Magnetization steps of spins 1 on a tube of 5 stacked squares

All 20 sites have spin s = 1. H = Σ J Sᵢ·Sⱼ over 36 bonds:
J = 2 on 1–2, 1–4, 1–5, 2–3, 2–6, 3–4, 3–7, 4–8, 9–10, 9–12, 10–11, 11–12, 13–17, 14–18, 15–19, 16–20, 17–18, 17–20, 18–19, 19–20
J = 1 on 5–6, 5–8, 5–9, 6–7, 6–10, 7–8, 7–11, 8–12, 9–13, 10–14, 11–15, 12–16, 13–14, 13–16, 14–15, 15–16
Bound the lowest energy E(S) of each total spin. With M the total Sᶻ, which M are provably the ground state's in H − hM?

Bounds on E(S) are rounded outwards (lower ones down, upper ones up), and the largest ε is rounded up. Gaps, steps and percentages come from the printed numbers.

The polarized state has E(20) = 20×2 + 16×1 = 56. A magnon Σ uᵢS⁻ᵢ lowers this by ε if εuᵢ = Σⱼ J sⱼ(uᵢ − uⱼ). Here Σⱼ J sⱼ is 6 on {1,2,3,4,9,10,11,12,17,18,19,20} and 5 on {5,6,7,8,13,14,15,16}, which leads to ε(ε − 2)(ε − 3)²(ε − 5)(ε − 6)³(ε − 8)²(ε − 10)(ε − 11)(ε² − 5ε + 2)(ε² − 11ε + 26)²(ε² − 17ε + 64) = 0. The largest ε is the top root of ε² − 17ε + 64, just under 11.3723. With each spin split into 2s spins 1/2, magnons are bosons whose hard cores and SᶻSᶻ repulsion (J > 0) only raise the energy, so E(20 − k) ≥ 56 − 11.3723k, and ε is the saturation field.

For S = 17, split H − 11M into solvable pieces and their symmetry images, whose minima add up to a lower bound. S(A) sums the spins on the sites A, and a ⊗ b → c gives the sizes of two spins and of their sum. M′ is a piece's own M:
  S₉·S(5,13) − 3M′ is least at 1 ⊗ 2 → 2: −1 − 3×2 = −7; likewise S₁₀·S(6,14), S₁₁·S(7,15) and S₁₂·S(8,16)
  S(1,3)·S(2,4) − 3M′ is least at 2 ⊗ 2 → 2: −3 − 3×2 = −9; likewise S(17,19)·S(18,20)
  S(1,6)·S(2,5) − 4M′ is least at 2 ⊗ 2 → 3: 0 − 4×3 = −12 [8 images]
  2 S(9,11)·S(10,12) − 8M′ is least at 2 ⊗ 2 → 3: 2×0 − 8×3 = −24
Bonds in several pieces get their full J: 2×1 = 2 on 1–2, 1–5 (and bonds equivalent by symmetry). The pieces' fields total 2×4 + 3 = 11 on 1…8, 13…20; 8 + 3 = 11 on 9, 10, 11, 12. The sum is −4×7 − 2×9 − 8×12 − 24 = −166, so at M = S, E(S) ≥ −166 + 11S.

A moment bound minimizes ⟨H⟩ requiring only ⟨O†O⟩ ≥ 0 for spin polynomials O of a given degree, and that S² acts as S(S+1) in the moments used. From degree 2 it also uses two facts about a sector's lowest state: ⟨[H, Sᵢ·Sⱼ×Sₖ]⟩ = 0, and ⟨[O, [H, O]]⟩ ≥ 0 for O = Σ c Sᵢ·Sⱼ. At S = 17 the sizes are 24 (<0.1 s) and 1412 (8 s) moments. Certified bounds on E(S), with the pieces retuned for each S:
S | multiplets | magnons ≥ | pieces ≥ | degree 1 ≥ | degree 2 ≥ | trial ≤
19 | 19 | 44.627 | 44.000 | −6.450 | 44.045 | 44.628
18 | 190 | 33.255 | 32.000 | −17.073 | 32.702 | 33.525
17 | 1310 | 21.883 | 21.000 | −27.122 | 21.965 | 22.919
16 | 6935 | 10.510 | 10.000 | −36.600 | 11.828 | 12.974
15 | 29,849 | −0.862 | 0.000 | −45.510 | 2.289 | 3.516
14 | 108,186 | −12.234 | −10.000 | −53.853 | −6.653 | −5.367
13 | 338,010 | −23.607 | −19.000 | −61.632 | −15.000 | −13.675
12 | 925,395 | −34.979 | −28.000 | −68.847 | −22.753 | −21.433
11 | 2,246,465 | −46.351 | −36.000 | −75.502 | −29.914 | −28.613
10 | 4,877,300 | −57.723 | −44.000 | −81.597 | −36.484 | −35.227
9 | 9,528,500 | −69.096 | −50.000 | −87.134 | −42.464 | −41.268
8 | 1.7×10⁷ | −80.468 | −56.000 | −92.113 | −47.855 | −46.731
7 | 2.7×10⁷ | −91.840 | −62.000 | −96.537 | −52.658 | −51.619
6 | 3.9×10⁷ | −103.213 | −66.800 | −100.406 | −56.873 | −55.923
5 | 5.1×10⁷ | −114.585 | −70.800 | −103.720 | −60.499 | −59.644
4 | 5.9×10⁷ | −125.957 | −72.500 | −106.481 | −63.534 | −62.776
3 | 6.1×10⁷ | −137.330 | −73.500 | −108.689 | −65.974 | −65.314
2 | 5.4×10⁷ | −148.702 | −74.400 | −110.345 | −67.809 | −67.249
1 | 3.7×10⁷ | −160.074 | −75.200 | −111.449 | −69.028 | −68.565
0 | 1.3×10⁷ | −171.446 | −76.000 | −112.001 | −69.616 | −69.244

Relative to the spectrum's width, about 56 + 69.244 = 125.244, the worst gaps to the trial energies are 82% for magnons (at S = 0), 8.9% for pieces (at S = 5), 41% for degree 1 (at S = 19) and 1.1% for degree 2 (at S = 13).

M = S is lowest wherever its trial energy − hS is below the lower bound − hS′ of every other spin S′. That proves these steps below saturation:
  M = 0 between h = 0 and −69.028 + 69.244 = 0.216
This, at M = 0, spans 1.9% of the saturation field. The table leaves M = 1, 2, 3, 4, 5, 6, 7, 8, 9, 10, 11, 12, 13, 14, 15, 16, 17, 18 and 19 undecided. The graph is bipartite, so Lieb–Mattis gives S = 0 at h = 0 without any numerics.